Free energy of a lattice gas with plaquette interactions

Each site of the infinite square lattice is empty (0) or occupied (1). Every 2×2 block has Boltzmann weight 2 with no particle or three particles; 1 with one particle, just a diagonal pair or four particles; and is otherwise forbidden. Bound κ = lim Z^(1/N), where Z sums these weights on a rectangle of N sites with free boundaries. The free energy per site is −kT ln κ.

Bounds are rounded outwards (lower ones down, upper ones up). Gaps and percentages come from the printed numbers.

Let λₙ and μₙ be the growth factors of Z per row on an open strip and on a cylinder, with rows of n sites. Building Z column by column instead uses a matrix S that is symmetric, because the weights are mirror symmetric. Rayleigh's principle for S, with half of a strip as trial vector, gives κ^(n−m) ≥ λₙ/λₘ for odd m < n, and tr Sⁿ gives κⁿ ≤ μₙ for even n (Calkin–Wilf).

Each growth factor is the top eigenvalue of a transfer matrix T. Rows equivalent under spatial symmetry form one class. Entry (i, j) sums the weights of all rows of class j that can follow one of class i. Rows that are forbidden, or that nothing can follow, are left out.

Strip of 1, on 0, 1: T = [1 1; 1 1], so λ₁ = 2.
Strip of 2, on 00, 01, 11: T = [2 2 0; 1 1 2; 0 4 1] has the characteristic factor x³ − 4x² − 5x + 16, so λ₂ ≈ 4.2971.
Cylinder of 2, joined both ways round, on 00, 01, 11: T = [4 2 0; 1 1 4; 0 8 1], so μ₂ = 7.
Strip of 3, on 000, 001, 010, 011, 101, 111: T = [4 4 1 0 1 0; 2 1 1 2 0 0; 1 2 0 0 1 4; 0 2 0 4 2 2; 1 0 1 4 0 4; 0 0 4 4 4 1] maps (28, 20, 35, 43, 47, 57) to (274, 197, 343, 420, 463, 557), so 420/43 ≤ λ₃ ≤ 463/47. Numerically, λ₃ ≈ 9.7942.
Cylinder of 3, on 000, 001, 011, 111: T = [8 6 0 0; 2 2 0 0; 0 0 8 4; 0 0 12 1] has the characteristic factor x² − 9x − 40, so μ₃ = (9 + √241)/2 ≈ 12.262.
Strip of 4, on 0000, 0001, 0010, 0011, 0101, 0110, 0111, 1001, 1011, 1111: T = [8 8 4 0 2 0 0 2 0 0; 4 2 3 4 1 0 0 0 2 0; 2 3 1 0 1 0 4 1 0 0; 0 4 0 0 2 4 2 2 0 0; 1 1 1 2 1 0 4 0 2 8; 0 0 0 8 0 0 0 0 8 4; 0 0 4 2 4 0 4 0 10 2; 2 0 2 4 0 0 0 0 0 0; 0 2 0 0 2 4 10 0 4 4; 0 0 0 0 16 4 4 0 8 1] maps (13, 11, 10, 12, 28, 24, 33, 4, 36, 44) to (296, 252, 233, 270, 642, 560, 756, 94, 824, 1008), so 270/12 ≤ λ₄ ≤ 94/4. Numerically, λ₄ ≈ 22.927.
Cylinder of 4, on 0000, 0001, 0011, 0101, 0111, 1111: T = [16 16 0 2 0 0; 4 5 0 1 4 0; 0 0 8 0 0 0; 1 2 0 1 8 16; 0 4 0 4 24 4; 0 0 0 32 16 1] has the characteristic factor x⁵ − 47x⁴ − 17x³ + 21969x² − 219362x + 49616, so μ₄ ≈ 34.103.
Cylinder of 6, on 000000, 000001, 000011, 000101, 000111, 001001, 001011, 001111, 010101, 010111, 011011, 011111, 111111: T = [64 96 0 24 0 12 0 0 2 0 0 0 0; 16 28 0 9 16 4 0 0 1 4 0 0 0; 0 0 32 0 0 0 24 8 0 0 0 0 0; 4 9 0 5 16 1 0 0 1 8 0 16 0; 0 16 0 16 16 4 0 0 4 8 16 4 0; 4 8 0 2 8 2 0 0 0 0 0 0 0; 0 0 12 0 0 0 12 20 0 0 0 0 0; 0 0 8 0 0 0 40 8 0 0 0 0 0; 1 3 0 3 12 0 0 0 1 12 0 48 64; 0 4 0 8 8 0 0 0 4 24 16 100 16; 0 0 0 0 32 0 0 0 0 32 32 64 16; 0 0 0 16 4 0 0 0 16 100 32 56 4; 0 0 0 0 0 0 0 0 128 96 48 24 1], so μ₆ ≈ 186.64.

Each eigenvalue lies between a Rayleigh quotient and the largest ratio (Tv)ᵢ/vᵢ of a positive vector (Collatz–Wielandt), and what follows uses those enclosures unrounded, or the exact values. The table skips some odd n, takes the best m, and gives the least gap so far in ln κ over the estimated entropy, Δ ≈ 0.36 per site.
n | m | κ ≥ | κ ≤ | gap/Δ | time
2 | 1 | 2.1485 | 2.6458 | 58% | <0.01 s
3 | 1 | 2.2129 | – | 50% | <0.01 s
4 | 3 | 2.3408 | 2.4166 | 8.9% | <0.01 s
5 | 3 | 2.3563 | – | 7.0% | <0.01 s
6 | 5 | 2.3806 | 2.3906 | 1.2% | <0.01 s
8 | 7 | 2.3848 | 2.3865 | 0.20% | <0.01 s
10 | 9 | 2.38532 | 2.38563 | 0.036% | 0.01 s
12 | 11 | 2.385377 | 2.385447 | 0.0082% | 0.02 s
14 | 13 | 2.385388 | 2.385406 | 0.0021% | 0.1 s
15 | 13 | 2.3853917 | – | 0.0017% | 0.1 s
16 | 13 | 2.3853917 | 2.3853961 | 0.00051% | 0.6 s

Parity matters here: λ₁₁/λ₁₀ = 2.3854048 exceeds κ and μ₃^(1/3) = 2.306 is below κ. In ln κ, the row n = 4 lies 5.2% of Δ below the best lower bound and 3.6% above the best upper one, whereas the naive λ₄^(1/4) = 2.188 lies 24% below the lower.

Altogether 0.8693633 ≤ ln κ ≤ 0.8693652. Averaging each interaction independently, like Pauling, gives κ ≈ 2 × 17/16 = 2.1250, whose logarithm lies 32% of Δ below the lower bound.